Concavity in a coupling for atoms coupled to cavities on a bow tie

The bonds ⟨ij⟩ are 1–2, 1–3, 2–3, 3–4, 3–5, 4–5. N bosonic excitations hop by −Σ t(bᵢ†bⱼ + bⱼ†bᵢ). On sites 1, 2, 4 and 5 a two-level atom holds at most one, at energy δ, and elsewhere a cavity holds any number, at energy 0. Bound the lowest eigenvalue E(δ) over the whole range given, and at its midpoint the ground-state mean O of dH/dδ, which is the number of excited atoms.
  (a) N = 5; t = 2; −2 ≤ δ ≤ 0
  (b) N = 5; t = 1 on 1–2, 4–5 and 2 elsewhere; −6 ≤ δ ≤ −2
  (c) N = 5; t = 2; −4 ≤ δ ≤ 2

Bounds are rounded outwards (lower ones down, upper ones up). Percentages come from the rounded numbers as printed.

(a) Use the symmetric wavefunction ψ of the N positions, labelled by the sites' occupations. A hop from a site with n bosons then carries a factor n. No off-diagonal element is positive, so by Perron–Frobenius some ground state is nonnegative and has every symmetry. Up to the site permutations (1 4 2 5) and (1 2), the amplitudes (with their weights) are ψ₁ on 11300 (40), ψ₂ on 11210 (240), ψ₃ on 11111 (120), ψ₄ on 10400 (20), ψ₅ on 10310 (80), ψ₆ on 00500 (1). The weight w counts the configurations that share an amplitude, times N!/Π nᵢ!. H is symmetric for the squared norm Σ wψ², and ⟨H⟩ = Σ wψ(Hψ)/Σ wψ². On the amplitudes, H acts as
  (Hψ)₁ = 2δψ₁ − 12ψ₂ − 4ψ₄
  (Hψ)₂ = −2ψ₁ + (−2 + 3δ)ψ₂ − 4ψ₃ − 4ψ₅
  (Hψ)₃ = −8ψ₂ + 4δψ₃
  (Hψ)₄ = −8ψ₁ + (−2 + δ)ψ₄ − 16ψ₅ − 2ψ₆
  (Hψ)₅ = −12ψ₂ − 4ψ₄ + (−4 + 2δ)ψ₅
  (Hψ)₆ = −40ψ₄

For any positive ψ, the lowest level is a weighted average of the entry-by-entry ratios Hψ/ψ, as the overlap of ψ with that nonnegative ground state shows. So the least ratio is a lower bound (Barta). Barta's bound at the two ends:
  at δ = −2, ψ = (13, 9, 6, 28, 17, 53) gives Hψ = (−272, −190, −120, −594, −356, −1120) and E ≥ −297/14 ≥ −21.22
  at δ = 0, ψ = (9, 5, 3, 24, 12, 55) gives Hψ = (−156, −88, −40, −422, −204, −960) and E ≥ −88/5 = −17.6
A minimum of linear functions is concave, so in between E lies above the chord through these bounds: E ≥ −17.6 + 1.81δ.

The trial state (3, 2, 1, 7, 4, 15) gives
  E ≤ [−6240 − 14400 − 1920 − 18480 − 21760 − 4200 + (720 + 2880 + 480 + 980 + 2560)δ]/(360 + 960 + 120 + 980 + 1280 + 225) = (−67000 + 7620δ)/3925,
so −19.410 ≤ E(−1) ≤ −19.01. The midpoint's ground state is a trial state at both ends, so E(midpoint ± s) ≤ E(midpoint) ± sO. Thus (−17.6 + 19.01) ≤ O ≤ (−19.01 + 21.22), or 1.410 ≤ O ≤ 2.210. Numerically (uncertified) E(−1) ≈ −19.043 and O ≈ 1.862, so the range is 43% of |O|.

(b) Now
  (Hψ)₁ = 2δψ₁ − 12ψ₂ − 4ψ₄
  (Hψ)₂ = −2ψ₁ + (−1 + 3δ)ψ₂ − 4ψ₃ − 4ψ₅
  (Hψ)₃ = −8ψ₂ + 4δψ₃
  (Hψ)₄ = −8ψ₁ + (−1 + δ)ψ₄ − 16ψ₅ − 2ψ₆
  (Hψ)₅ = −12ψ₂ − 4ψ₄ + (−2 + 2δ)ψ₅
  (Hψ)₆ = −40ψ₄

Barta's bound at the two ends:
  at δ = −6, ψ = (25, 27, 35, 32, 28, 43) gives Hψ = (−752, −815, −1056, −958, −844, −1280) and E ≥ −815/27 ≥ −30.19
  at δ = −2, ψ = (14, 9, 6, 29, 16, 58) gives Hψ = (−280, −179, −120, −571, −320, −1160) and E ≥ −20
The chord gives E ≥ −14.905 + 2.5475δ.

The trial state (6, 5, 5, 9, 7, 15) gives
  E ≤ [−23040 − 78000 − 24000 − 35820 − 61600 − 5400 + (2880 + 18000 + 12000 + 1620 + 7840)δ]/(1440 + 6000 + 3000 + 1620 + 3920 + 225) = (−227860 + 42340δ)/16205,
so −25.095 ≤ E(−4) ≤ −24.51. The ends then give (−20 + 24.51)/2 ≤ O ≤ (−24.51 + 30.19)/2, or 2.255 ≤ O ≤ 2.840. Numerically E(−4) ≈ −24.535 and O ≈ 2.567, so the range is 23% of |O|.

(c) Now
  (Hψ)₁ = 2δψ₁ − 12ψ₂ − 4ψ₄
  (Hψ)₂ = −2ψ₁ + (−2 + 3δ)ψ₂ − 4ψ₃ − 4ψ₅
  (Hψ)₃ = −8ψ₂ + 4δψ₃
  (Hψ)₄ = −8ψ₁ + (−2 + δ)ψ₄ − 16ψ₅ − 2ψ₆
  (Hψ)₅ = −12ψ₂ − 4ψ₄ + (−4 + 2δ)ψ₅
  (Hψ)₆ = −40ψ₄

Barta's bound at the two ends:
  at δ = −4, ψ = (22, 19, 16, 38, 28, 60) gives Hψ = (−556, −486, −408, −972, −716, −1520) and E ≥ −486/19 ≥ −25.58
  at δ = 2, ψ = (7, 3, 2, 20, 8, 55) gives Hψ = (−88, −42, −8, −294, −116, −800) and E ≥ −147/10 = −14.7
The chord gives E ≥ −18.328 + 1.813δ, with its left end kept and its slope rounded down.

The trial state (3, 2, 1, 7, 4, 15) gives
  E ≤ [−6240 − 14400 − 1920 − 18480 − 21760 − 4200 + (720 + 2880 + 480 + 980 + 2560)δ]/(360 + 960 + 120 + 980 + 1280 + 225) = (−67000 + 7620δ)/3925,
so −20.141 ≤ E(−1) ≤ −19.01. The ends then give (−14.7 + 19.01)/3 ≤ O ≤ (−19.01 + 25.58)/3, or 1.436 ≤ O ≤ 2.190. Numerically E(−1) ≈ −19.043 and O ≈ 1.862, so the range is 40% of |O|.